Diamagnetism and the Landau bound combined

(a) A particle in the plane has H = Π² + V, where Π = p − A and ħ = 2m = 1. The field curl A is B = 3r/2 + 8, and V = 4r². Enclose its lowest energy E₀ over all angular momenta.
(b) As in (a), with B = 9r/2 + 8.

Bounds are rounded outwards (lower ones down, upper ones up). Gaps and percentages come from the rounded numbers as printed.

(a) As [Π₁, Π₂] = iB, Π² − B is a square. By the diamagnetic inequality also Π² ≥ div W − W² for any radial field W, with div W = W′ + W/r. Mixing them in shares θ and 1 − θ gives H ≥ U = V + θB + (1 − θ)(div W − W²).

θ = 1 has U = 4r² + 3r/2 + 8, and so E₀ ≥ 8.

θ = 0 with W = 2r has
  U = 4r² + (4 − 4r²) = 4
so E₀ ≥ 4.

θ = 9/10 with W = 6r + 1/2 has
  U = 4r² + (9/10)(3r/2 + 8) + (1/10)(−36r² − 6r + 47/4 + 1/(2r)) = 2r²/5 + 3r/4 + 67/8 + 1/(20r)
  r(U − 35/4) = 2r³/5 + 3r²/4 − 3r/8 + 1/20 = (r − 1/4)²(2r/5 + 4/5) + 3r²/20 ≥ 0
so E₀ ≥ 35/4 = 8.75.

Upper bound. Take A azimuthal, of size r²/2 + 4r. Radial states see the potential r⁴/4 + 4r³ + 20r². The state ψ = e^(−a²r²/2) has ⟨rⁿ⁺²⟩/⟨rⁿ⟩ = (n + 2)/(2a²) and ⟨r⟩ = √π/(2a), and kinetic energy a². So ⟨H⟩ = a² + 1/(2a⁴) + 3√π/a³ + 20/a², which has a minimum near a = 2.21, and a = 9/4 gives E₀ ≤ 81/16 + 128/6561 + 64√π/243 + 320/81 < 9.50.

So 8.75 ≤ E₀ ≤ 9.50, a gap of 8.7% of ⟨Π²⟩ (8.67). Numerically (uncertified) E₀ ≈ 9.492. On the same scale the lower bounds 8.00, 4.00 and 8.75 miss it by 17%, 63% and 8.6%, and the upper by 0.092%.

(b) θ = 1 has U = 4r² + 9r/2 + 8, and so E₀ ≥ 8.

θ = 0 with W = 2r has
  U = 4r² + (4 − 4r²) = 4
so E₀ ≥ 4.

θ = 9/10 with W = 6r + 1 has
  U = 4r² + (9/10)(9r/2 + 8) + (1/10)(−36r² − 12r + 11 + 1/r) = 2r²/5 + 57r/20 + 83/10 + 1/(10r)
  r(U − 28/3) = 2r³/5 + 57r²/20 − 31r/30 + 1/10 = (961/360)(r − 6/31)² + 2r³/5 + 13r²/72 ≥ 0
so E₀ ≥ 28/3 > 9.333.

Upper bound. Take A azimuthal, of size 3r²/2 + 4r. Radial states see the potential 9r⁴/4 + 12r³ + 20r². The state ψ = e^(−a²r²/2) has ⟨rⁿ⁺²⟩/⟨rⁿ⟩ = (n + 2)/(2a²) and ⟨r⟩ = √π/(2a), and kinetic energy a². So ⟨H⟩ = a² + 9/(2a⁴) + 9√π/a³ + 20/a², which has a minimum near a = 2.37, and a = 7/3 gives E₀ ≤ 49/9 + 729/4802 + 243√π/343 + 180/49 < 10.526.

So 9.333 ≤ E₀ ≤ 10.526, a gap of 12% of ⟨Π²⟩ (9.80). Numerically (uncertified) E₀ ≈ 10.5113. On the same scale the lower bounds 8.000, 4.000 and 9.333 miss it by 26%, 66% and 12%, and the upper by 0.15%.